A ferromagnet with one antiferromagnetic bond on a ring of seven sites

For spins ½, Dᵢⱼ = 1/4 − Sᵢ·Sⱼ projects a pair on its singlet. Up to which K is the polarized state, of energy 0, a ground state?
  (a) H = D₁₂ + D₂₃ + D₃₄ + D₄₅ + D₅₆ + D₆₇ − K·D₁₇
  (b) H = D₁₂ + D₁₇ + D₂₃ + 4D₃₄ + 4D₄₅ + 4D₆₇ − K·D₅₆
  (c) H = 3D₁₂ + 4D₁₇ + 3D₂₃ + 4D₄₅ + 2D₅₆ + 2D₆₇ − K·D₃₄
  (d) H = 2D₁₂ + 2D₁₇ + 3D₃₄ + 2D₄₅ + 2D₅₆ + 2D₆₇ − K·D₂₃

Bounds are rounded outwards (lower ones down, upper ones up).

(a) By the octopus inequality of Caputo, Liggett and Richthammer, a star of positive couplings obeys Σᵢ JᵢDₖᵢ ≥ Σ JᵢJⱼDᵢⱼ/ΣJ, summed over the pairs of its ends, just as a star of conductances equals a mesh. Remove sites 2, 3, 4, 5 and 6 in turn:
  D₁₂ + D₂₃ ≥ (1/2)D₁₃
  (1/2)D₁₃ + D₃₄ ≥ (1/3)D₁₄
  (1/3)D₁₄ + D₄₅ ≥ (1/4)D₁₅
  (1/4)D₁₅ + D₅₆ ≥ (1/5)D₁₆
  (1/5)D₁₆ + D₆₇ ≥ (1/6)D₁₇
So H ≥ (1/6 − K)D₁₇, whatever the number of flipped spins.

One flipped spin with amplitudes cᵢ has 2⟨ψ|Dᵢⱼ|ψ⟩ = (cᵢ − cⱼ)². Take the network's voltages, in reverse order: c₁ = 6, c₇ = 0,
  c₆ = (5c₇ + c₁)/6 = 1
  c₅ = (4c₆ + c₁)/5 = 2
  c₄ = (3c₅ + c₁)/4 = 3
  c₃ = (2c₄ + c₁)/3 = 4
  c₂ = (c₁ + c₃)/2 = 5
Then 2⟨ψ|H|ψ⟩ = 1² + 1² + 1² + 1² + 1² + 1² − 6²K = 6 − 36K. The threshold is exactly K = 1/6 ≈ 0.1667.

Subtracting the mean of c leaves this unchanged, and makes the squared norm 91 − 21²/7 = 28. At K = 1, then, the ground-state energy is at least 1/6 − 1 = −5/6 ≥ −0.8334 and at most (6 − 36)/(2·28) = −15/28 ≤ −0.5357. Numerically (uncertified) it is −0.665.

(b) Remove sites 1, 2, 3, 4 and 7 in turn:
  D₁₂ + D₁₇ ≥ (1/2)D₂₇
  D₂₃ + (1/2)D₂₇ ≥ (1/3)D₃₇
  4D₃₄ + (1/3)D₃₇ ≥ (4/13)D₄₇
  4D₄₅ + (4/13)D₄₇ ≥ (2/7)D₅₇
  (2/7)D₅₇ + 4D₆₇ ≥ (4/15)D₅₆
So H ≥ (4/15 − K)D₅₆.

The voltages are c₅ = 15, c₆ = 0,
  c₇ = (14c₆ + c₅)/15 = 1
  c₄ = (13c₅ + c₇)/14 = 14
  c₃ = (12c₄ + c₇)/13 = 13
  c₂ = (2c₃ + c₇)/3 = 9
  c₁ = (c₂ + c₇)/2 = 5
Then 2⟨ψ|H|ψ⟩ = 4² + 4² + 4² + 4·1² + 4·1² + 4·1² − 15²K = 60 − 225K. The threshold is exactly K = 4/15 ≈ 0.2667.

The squared norm becomes 697 − 57²/7 = 1630/7. At K = 1, then, the ground-state energy is at least 4/15 − 1 = −11/15 ≥ −0.7334 and at most (60 − 225)/(2·(1630/7)) = −231/652 ≤ −0.3542. Numerically it is −0.443.

(c) Remove sites 1, 2, 5, 6 and 7 in turn:
  3D₁₂ + 4D₁₇ ≥ (12/7)D₂₇
  3D₂₃ + (12/7)D₂₇ ≥ (12/11)D₃₇
  4D₄₅ + 2D₅₆ ≥ (4/3)D₄₆
  (4/3)D₄₆ + 2D₆₇ ≥ (4/5)D₄₇
  (12/11)D₃₇ + (4/5)D₄₇ ≥ (6/13)D₃₄
So H ≥ (6/13 − K)D₃₄.

The voltages are c₃ = 26, c₄ = 0,
  c₇ = (15c₃ + 11c₄)/26 = 15
  c₆ = (3c₇ + 2c₄)/5 = 9
  c₅ = (2c₄ + c₆)/3 = 3
  c₂ = (7c₃ + 4c₇)/11 = 22
  c₁ = (3c₂ + 4c₇)/7 = 18
Then 2⟨ψ|H|ψ⟩ = 3·4² + 4·3² + 3·4² + 4·3² + 2·6² + 2·6² − 26²K = 312 − 676K. The threshold is exactly K = 6/13 ≈ 0.4615.

The squared norm becomes 1799 − 93²/7 = 3944/7. At K = 1, then, the ground-state energy is at least 6/13 − 1 = −7/13 ≥ −0.5385 and at most (312 − 676)/(2·(3944/7)) = −637/1972 ≤ −0.3230. Numerically it is −0.347.

(d) Remove sites 1, 4, 5, 6 and 7 in turn:
  2D₁₂ + 2D₁₇ ≥ D₂₇
  3D₃₄ + 2D₄₅ ≥ (6/5)D₃₅
  (6/5)D₃₅ + 2D₅₆ ≥ (3/4)D₃₆
  (3/4)D₃₆ + 2D₆₇ ≥ (6/11)D₃₇
  D₂₇ + (6/11)D₃₇ ≥ (6/17)D₂₃
So H ≥ (6/17 − K)D₂₃.

The voltages are c₂ = 17, c₃ = 0,
  c₇ = (11c₂ + 6c₃)/17 = 11
  c₆ = (8c₇ + 3c₃)/11 = 8
  c₅ = (5c₆ + 3c₃)/8 = 5
  c₄ = (3c₃ + 2c₅)/5 = 2
  c₁ = (c₂ + c₇)/2 = 14
Then 2⟨ψ|H|ψ⟩ = 2·3² + 2·3² + 3·2² + 2·3² + 2·3² + 2·3² − 17²K = 102 − 289K. The threshold is exactly K = 6/17 ≈ 0.3529.

The squared norm becomes 699 − 57²/7 = 1644/7. At K = 1, then, the ground-state energy is at least 6/17 − 1 = −11/17 ≥ −0.6471 and at most (102 − 289)/(2·(1644/7)) = −1309/3288 ≤ −0.3981. Numerically it is −0.443.